Order of two Bloch levels at k = (0, 1/2, 1) in a rhombohedral lattice with space group R3̄

A particle in the infinite continuum has H = −∇² + V, with

V = 0.2 C₁ + 0.4 C₂ − 0.2 C₃
C₁ = cos(x + z) + cos(y − z) + cos(x − y − z)
C₂ = cos 3z
C₃ = cos(2x − y + 3z) + cos(x − 2y − 3z) + cos(x + y − 3z)

The coordinates are the phases bᵢ·r of the conventional cell's reciprocal basis, so ∇² = ∂x² + ∂x∂y + ∂y² + 0.25∂z², with energies in units of ħ²b₁²/2m. Reciprocal vectors G = (h, j, l) have integer entries with j + l − h divisible by 3, and |G|² = h² + hj + j² + 0.25l².

At Bloch vector k = (0, 1/2, 1), sector A is even under (x, y, z) → (−x, −y, −z). Sector B is odd under (−x, −y, −z). Bound their lowest levels, E_A and E_B, and Δ = E_B − E_A.

Bounds are rounded outwards (lower ones down, upper ones up), and each term in a sum's upper bound is rounded up. Percentages and bounds on Δ come from the printed numbers.

Term by term V ≥ −(0.2×3 + 0.4×1 + 0.2×3) = −1.6, and subdividing the cell proves V ≥ v = −0.933.

Sector A has symmetrized waves of kinetic energy 0.5, 0.75, 1.25, …, of which twelve are needed.

function | kinetic energy t | mean square
f₁ = cos(y/2 + z) | 0.5 | 1/2
f₂ = cos(x − y/2) | 0.75 | 1/2
f₃ = cos(y/2 − 2z) | 1.25 | 1/2
f₄ = cos(3y/2) | 2.25 | 1/2
f₅ = cos(x + y/2 + 2z) | 2.75 | 1/2
f₆ = cos(x − 3y/2 − 2z) | 2.75 | 1/2
f₇ = cos(2x − 3y/2 + 2z) | 4.25 | 1/2
f₈ = cos(y/2 + 4z) | 4.25 | 1/2
f₉ = cos(x + 3y/2 − 2z) | 5.75 | 1/2
f₁₀ = cos(x + y/2 − 4z) | 5.75 | 1/2
f₁₁ = cos(2x − y/2 + 4z) | 7.25 | 1/2
f₁₂ = cos(x − 5y/2 − 4z) | 8.75 | 1/2

C₁f₁ = f₂ + (1/2) f₃ + (1/2) f₄ + (1/2) f₅ + (1/2) f₆
C₂f₁ = (1/2) f₃ + (1/2) f₈
C₃f₁ = (1/2) f₆ + (1/2) f₇ + (1/2) f₉ + (1/2) f₁₀ + (1/2) f₁₁ + (1/2) f₁₂
Vf₁ = 0.2 f₂ + 0.3 f₃ + 0.1 f₄ + 0.1 f₅ − 0.1 f₇ + 0.2 f₈ − 0.1 f₉ − 0.1 f₁₀ − 0.1 f₁₁ − 0.1 f₁₂

So f₁ has energy θ = 0.5, and squared couplings (after normalization) w₂ = 0.2² = 0.04, w₃ = 0.3² = 0.09, w₄ = 0.1² = 0.01, w₅ = 0.1² = 0.01, w₇ = 0.1² = 0.01, w₈ = 0.2² = 0.04, w₉ = 0.1² = 0.01, w₁₀ = 0.1² = 0.01, w₁₁ = 0.1² = 0.01 and w₁₂ = 0.1² = 0.01. W = V − v is nonnegative with mean 0.933 in f₁, so Cauchy–Schwarz gives W ≥ |Wf₁⟩⟨Wf₁|/⟨f₁, Wf₁⟩ (Aronszajn). This rank-one term lifts the lowest level of −∇² + v from −0.433 to at least E, for any E between that and the next level, −0.183, at which Σ w/(t + v − E) ≤ 0.933²/(E + 0.433) − 0.933. At E = −0.2 the left side is 0.04/0.017 + 0.09/0.517 + 0.01/1.517 + 0.01/2.017 + 0.05/3.517 + 0.02/5.017 + 0.01/6.517 + 0.01/8.017 ≤ 2.353 + 0.175 + 0.007 + 0.005 + 0.015 + 0.004 + 0.002 + 0.002 = 2.563 and the right is at least 2.803, so E_A ≥ −0.2. V averages 0 in f₂, so f₁ + u f₂ has energy (0.5 + 0.4 u + 0.75 u²)/(1 + u²), and u = −0.55 gives E_A ≤ 0.39.

Sector B starts at t = 0.5, 0.75, 1.25, …, of which eleven are needed.

function | t | mean square
g₁ = sin(y/2 + z) | 0.5 | 1/2
g₂ = sin(y/2 − 2z) | 1.25 | 1/2
g₃ = sin(3y/2) | 2.25 | 1/2
g₄ = sin(x + y/2 + 2z) | 2.75 | 1/2
g₅ = sin(x − 3y/2 − 2z) | 2.75 | 1/2
g₆ = sin(2x − 3y/2 + 2z) | 4.25 | 1/2
g₇ = sin(y/2 + 4z) | 4.25 | 1/2
g₈ = sin(x + 3y/2 − 2z) | 5.75 | 1/2
g₉ = sin(x + y/2 − 4z) | 5.75 | 1/2
g₁₀ = sin(2x − y/2 + 4z) | 7.25 | 1/2
g₁₁ = sin(x − 5y/2 − 4z) | 8.75 | 1/2

C₁g₁ = −(1/2) g₂ + (1/2) g₃ + (1/2) g₄ − (1/2) g₅
C₂g₁ = (1/2) g₂ + (1/2) g₇
C₃g₁ = (1/2) g₅ − (1/2) g₆ + (1/2) g₈ − (1/2) g₉ + (1/2) g₁₀ − (1/2) g₁₁
Vg₁ = 0.1 g₂ + 0.1 g₃ + 0.1 g₄ − 0.2 g₅ + 0.1 g₆ + 0.2 g₇ − 0.1 g₈ + 0.1 g₉ − 0.1 g₁₀ + 0.1 g₁₁

Here θ = 0.5, and w₂ = 0.1² = 0.01, w₃ = 0.1² = 0.01, w₄ = 0.1² = 0.01, w₅ = 0.2² = 0.04, w₆ = 0.1² = 0.01, w₇ = 0.2² = 0.04, w₈ = 0.1² = 0.01, w₉ = 0.1² = 0.01, w₁₀ = 0.1² = 0.01 and w₁₁ = 0.1² = 0.01. Now W has mean 0.933, and E = −0.19 lies between −0.433 and −0.183. The sum is 0.01/0.507 + 0.01/1.507 + 0.05/2.007 + 0.05/3.507 + 0.02/5.007 + 0.01/6.507 + 0.01/8.007 ≤ 0.020 + 0.007 + 0.025 + 0.015 + 0.004 + 0.002 + 0.002 = 0.075, against 0.933²/0.243 − 0.933 ≥ 2.649, so E_B ≥ −0.19. V averages 0 in g₅, so g₁ + u g₅ has energy (0.5 − 0.4 u + 2.75 u²)/(1 + u²), and u = 0.088 gives E_B ≤ 0.49.

So far −0.58 ≤ Δ ≤ 0.69, which leaves the order open. Now let P project on a sector's n functions of least kinetic energy, listed above or not. Ritz's upper bound ignores the rest. Schur's lower bound keeps the couplings to them, but lowers V to −0.933 among them. Aronszajn's lowers W = V + 0.933 ≥ 0 to WP(PWP)⁻¹PW, and also bounds the second level, which Temple's inequality needs.

sector | n | Ritz (upper) | Schur | Aronszajn | Temple | (upper − best lower)/splitting | time
A | 1 | 0.50 | −0.26 | −0.20 | no bound | 441% | 4 ms
A | 3 | 0.313 | 0.261 | 0.266 | 0.031 | 30% | 5 ms
A | 8 | 0.302 | 0.272 | 0.274 | 0.101 | 18% | 5 ms
A | 19 | 0.2855 | 0.2787 | 0.2789 | 0.2067 | 4.2% | 7 ms
A | 43 | 0.28011 | 0.27955 | 0.27956 | 0.27053 | 0.35% | 13 ms
A | 98 | 0.2796112 | 0.2796054 | 0.2796054 | 0.2794263 | 0.0037% | 34 ms
A | 219 | 0.27960580 | 0.27960572 | 0.27960572 | 0.27960208 | 5.0×10⁻⁵% | 0.1 s
B | 1 | 0.50 | −0.19 | −0.19 | no bound | 435% | 4 ms
B | 3 | 0.487 | 0.414 | 0.419 | −0.674 | 43% | 5 ms
B | 8 | 0.459 | 0.432 | 0.433 | −0.067 | 16% | 5 ms
B | 19 | 0.4450 | 0.4370 | 0.4371 | 0.2484 | 5.0% | 7 ms
B | 43 | 0.43833 | 0.43818 | 0.43818 | 0.43187 | 0.095% | 11 ms
B | 98 | 0.4382040 | 0.4381985 | 0.4381985 | 0.4378027 | 0.0035% | 32 ms
B | 219 | 0.43819890 | 0.43819882 | 0.43819882 | 0.43819130 | 5.0×10⁻⁵% | 0.1 s

Hence 0.15859302 ≤ Δ ≤ 0.15859318, and A is lower. Among all the levels at this k (uncertified), E_A is band 1 and E_B is band 2.

First-order perturbation theory gives Δ = 0, missing the splitting. Second order gives 0.5 − 0.04/0.25 − 0.09/0.75 − 0.01/1.75 − 0.01/2.25 − 0.05/3.75 − 0.02/5.25 − 0.01/6.75 − 0.01/8.25 ≈ 0.190005 for A, which is provably too low, by about 56% of |Δ|. For B it gives 0.5 − 0.01/0.75 − 0.01/1.75 − 0.05/2.25 − 0.05/3.75 − 0.02/5.25 − 0.01/6.75 − 0.01/8.25 ≈ 0.438894, which is provably too high, by about 0.44% of |Δ|.

Against E_B ≈ 0.43820, at n = 8 the Ritz value, 0.45823, is 0.02003 too high and the Schur bound, 0.43272, is 0.00548 too low. The omitted part of the state has mean kinetic energy 4.8 and mean potential −0.04 (uncertified), where the bound assumes −0.933. Giving every omitted function the least of their kinetic energies, 3, makes the Schur bound 0.40247, which multiplies its error by 6.5. Using the floor −1.6 instead makes the Schur bound 0.42623, which multiplies its error by 2.2.